Beyond T2 with three-electron density matrices: benzonitrile (C₇H₅N), (8e, 8o)

The model geometry is planar C2v, with these bond lengths in Å: C1–N 1.15; C1–C2 1.41; C2–C3, C2–C7 1.40; C3–C4, C6–C7 1.38; C4–C5, C5–C6 1.39; C3–H1, C7–H5 1.08; C4–H2, C6–H4 1.08; C5–H3 1.08. Angles: N–C1–C2 180°, C7–C2–C3 120°, C4–C3–C2 120°, H1–C3–C2 120°, H2–C4–C3 120°. H is the Coulomb Hamiltonian of 8 electrons in the 8 natural orbitals of a ¹A₁ CASSCF/6-31G solution, with 23 inner orbitals (13 a₁, 1 a₂, 2 b₁, 7 b₂) kept full. This finite model is defined by its integrals in double precision, and its lower bounds say nothing about the continuum.

Orbitals (C2v labels; main atomic weights):
1 (a₁): σ(C1–C2); C1 2p 30%, C2 2s 29%, C1 2s 16%
2 (a₁): σ(C–C); C3/C7 2p 36%, C2 2p 33%, C2 2s 15%
3 (b₂): σ(C2–C3, C2–C7); C2 2p 50%, C3/C7 2p 38%
4 (b₁): π(C2–C3, C2–C7); C2 2p 53%, C3/C7 2p 37%
5 (b₁): π*(C2–C3, C2–C7); C2 2p 42%, C3/C7 2p 40%
6 (a₁): σ*(C–C); C2 2s 49%, C3/C7 2p 24%
7 (b₂): σ*(C2–C3, C2–C7); C2 2p 43%, C3/C7 2p 28%
8 (a₁): σ*(C1–C2); C2 2p 44%, C1 2s 29%

The determinant Φ with occupations |22220000⟩ lies at −322.3113 hartree. E is H's lowest singlet eigenvalue, in millihartree (mEh) from there, and −E will be called the correlation energy. How much of the gap that the two-electron conditions leave do the four three-electron conditions close, and which of them matter?

Energy bounds are rounded outwards (lower ones down, upper ones up). The gaps and percentages that follow come from the printed numbers, except the last sentence's shares, which are rounded to add up to 100%.

⟨H⟩ is linear in the one- and two-electron density matrices (the moments), so its minimum under conditions that every state obeys is a lower bound, here certified in interval arithmetic. The minimizing moments are called the optimum. With annihilators a, occupations n = a†a and their total N, ⟨B†B⟩ ≥ 0 for any linear combination B of monomials aa (D), a†a† (Q) or a†a (G). For aaa (T1) or a†aa (T2), the three-electron terms cancel in ⟨B†B + BB†⟩ ≥ 0. The moments are spin-invariant, and obey the sum rules ⟨X(N − 8)⟩ = ⟨XS_z⟩ = 0 for X = 1 or a†a.

Full CI (492 ¹A₁ functions) gives a state Ψ with the leading weights |22220000⟩ 0.961, |22202000⟩ 0.0085, |22111010⟩ 0.0054, |21211100⟩ 0.0031, |21120110⟩ 0.0026, |22020020⟩ 0.0022. Ψ proves E ≤ −81.0779 and is numerically exact, so a lower bound's gap to that is its own slack. With two-electron moments alone:
conditions | E ≥ | gap | gap over −E | seconds
DQG | −92.27 | 11.1921 | 14% | 0.2
DQG+T1 | −84.08 | 3.0021 | 3.7% | 0.4
DQG+T1+T2 | −81.342 | 0.2641 | 0.33% | 2.2

T1 and T2 each ask only that a sum of two squares be positive. With three-electron moments as further unknowns, each square can be held positive alone: ⟨B†B⟩ ≥ 0 for B of type aaa (D3) and a†a†a† (Q3), which add up to T1, and a†aa (E3) and a†a†a (F3), which add up to T2. The sum rules, now also with X = a†a†aa, tie the 56 electron triples to the 28 pairs. The unknowns grow from 352 to 4,488, and the new conditions are matrices of these sizes, by spatial symmetry.
operators | a₁ | a₂ | b₁ | b₂
D3, Q3, spin 1/2 | 52 | 32 | 42 | 42
D3, Q3, spin 3/2 | 12 | 16 | 14 | 14
E3, F3, spin 1/2 | 160 | 96 | 128 | 128
E3, F3, spin 3/2 | 64 | 48 | 56 | 56

Each line below adds some of them to DQG+T1+T2. An eigenvalue is the least value of a condition's mean square over B with coefficients of norm 1, and the last column has those below −10⁻⁵ of the conditions left out, at the optimum found. That optimum is uncertified. Its three-electron moments do not enter ⟨H⟩ and need not be unique, so one violated inequality can sometimes be mended at no cost, even where the whole condition cannot.
added | E ≥ | gap over −E | share of the DQG+T1+T2 gap closed | seconds | eigenvalues
D3 and Q3 | −81.342 | 0.33% | 0% | 60 | E3 −0.0017, F3 −0.0018
E3 | −81.1492 | 0.088% | 73% | 60 | Q3 −0.00037, F3 −0.00053
F3 | −81.1504 | 0.089% | 73% | 59 | D3 −0.00033, E3 −0.00056
E3 and F3 | −81.1003 | 0.028% | 92% | 70 | –
all four | −81.1000 | 0.027% | 92% | 79 | –

With D3 and Q3, the optimum violates F3, for example on orbitals 4 [π(C2–C3, C2–C7)], 5 [π*(C2–C3, C2–C7)] and 8 [σ*(C1–C2)]. Take B₁ = a†₅↑a†₈↑a₄↓ and B₂ = a†₄↑a†₅↑a₈↓.
rounded mean of | Ψ | optimum
B₁†B₁ = n₄↓(1−n₅↑)(1−n₈↑) = n₄↓ − n₄↓n₅↑ − n₄↓n₈↑ + n₄↓n₅↑n₈↑ | 0.972475 | 0.972213
B₂†B₂ = (1−n₄↑)(1−n₅↑)n₈↓ | 0.000024 | −0.000002
B₁†B₂ = (1−n₅↑)a†₄↑a†₄↓a₈↓a₈↑ | −0.003944 | −0.004028
The last column's −0.000002 for B₂ is already impossible, and the cross term makes it worse. For B = B₁ + 145B₂, ⟨B†B⟩ = 0.972213 − 21025×0.000002 − 290×0.004028 = −0.237957, against 0.333315 in Ψ. T2 lets this pass, because the optimum's ⟨BB†⟩ is about 24, which makes up for it. Imposing this 2×2 block alone gains next to nothing.

With E3, the optimum violates F3, for example on orbitals 2 [σ(C–C)], 3 [σ(C2–C3, C2–C7)] and 7 [σ*(C2–C3, C2–C7)]. Take B₁ = a†₂↑a†₇↑a₇↓ and B₂ = a†₂↑a†₃↑a₃↓.
rounded mean of | Ψ | optimum
B₁†B₁ = (1−n₂↑)(1−n₇↑)n₇↓ = n₇↓ − n₂↑n₇↓ − n₇↑n₇↓ + n₂↑n₇↑n₇↓ | 0.00111 | 0.00112
B₂†B₂ = (1−n₂↑)(1−n₃↑)n₃↓ | 0.00013 | 0.00002
B₁†B₂ = (1−n₂↑)a†₃↑a†₇↓a₇↑a₃↓ | −0.00033 | −0.00033
In the last column the cross term's size exceeds the Cauchy–Schwarz limit √(0.00112×0.00002) = 0.00015. For B = B₁ + 3B₂, ⟨B†B⟩ = 0.00112 + 9×0.00002 − 6×0.00033 = −0.00068, against 0.00030 in Ψ. T2 lets this pass, because the optimum's ⟨BB†⟩ is about 0.020, which makes up for it. Imposing this 2×2 block alone gives E ≥ −81.1490, closing 0.3% of the gap of that rung.

With F3, the optimum violates E3, for example on orbitals 3 [σ(C2–C3, C2–C7)], 4 [π(C2–C3, C2–C7)], 5 [π*(C2–C3, C2–C7)], 7 [σ*(C2–C3, C2–C7)] and 8 [σ*(C1–C2)]. Take B₁ = a†₈↓a₄↑a₃↑, B₂ = a†₈↓a₇↑a₅↑ and B₃ = a†₅↓a₈↑a₇↑.
rounded mean of | Ψ | optimum
B₁†B₁ = n₃↑n₄↑(1−n₈↓) = n₃↑n₄↑ − n₃↑n₄↑n₈↓ | 0.97119 | 0.97113
B₂†B₂ = n₅↑n₇↑(1−n₈↓) | 0.00102 | 0.00098
B₃†B₃ = (1−n₅↓)n₇↑n₈↑ | 0.00013 | 0.00007
B₁†B₂ = (1−n₈↓)a†₃↑a†₄↑a₇↑a₅↑ | 0.02913 | 0.02920
B₁†B₃ = a†₃↑a†₄↑a₈↓a†₅↓a₈↑a₇↑ = −a†₃↑a†₄↑a†₅↓a₈↓a₈↑a₇↑ | −0.00001 | 0.00003
B₂†B₃ = n₇↑a†₅↑a†₅↓a₈↓a₈↑ | 0.00001 | −0.00025
For B = B₁ − 24B₂ − 25B₃, the last column gives ⟨B†B⟩ = 0.97113 + 576×0.00098 + 625×0.00007 − 48×0.02920 − 50×0.00003 − 1200×0.00025 = −0.12374, against 0.25422 in Ψ. T2 lets this pass, because the optimum's ⟨BB†⟩ is about 12, which makes up for it. Imposing this 3×3 block alone gains next to nothing.

The optima can be compared with Ψ. In this selection, n with no arrow counts both spins, and S is an orbital's spin.
rounded mean of | Ψ | all four | DQG+T1+T2 | DQG
n₁ | 1.986 | 1.986 | 1.986 | 1.982
n₂ | 1.984 | 1.984 | 1.984 | 1.981
n₃ | 1.983 | 1.983 | 1.982 | 1.981
n₄ | 1.968 | 1.968 | 1.968 | 1.963
n₅ | 0.032 | 0.032 | 0.032 | 0.037
n₆ | 0.017 | 0.017 | 0.017 | 0.019
n₇ | 0.016 | 0.016 | 0.017 | 0.019
n₈ | 0.014 | 0.014 | 0.014 | 0.017
a†₅↑a†₅↓a₄↓a₄↑ | −0.093 | −0.093 | −0.093 | −0.104
a†₇↑a†₇↓a₃↓a₃↑ | −0.048 | −0.048 | −0.049 | −0.050
a†₈↑a†₈↓a₁↓a₁↑ | −0.040 | −0.040 | −0.040 | −0.048
S₄·S₅ | −0.007 | −0.007 | −0.007 | −0.006
S₃·S₇ | −0.005 | −0.005 | −0.005 | −0.005

So −81.1000 ≤ E ≤ −81.0779. The three-electron conditions divide the gap by about 0.2641/0.0221 = 12, for 36 times the run time. What is left is the sum of the certificate's squares in Ψ. In the one found, before rounding, E3 holds 48%, F3 holds 49% and the others 3%.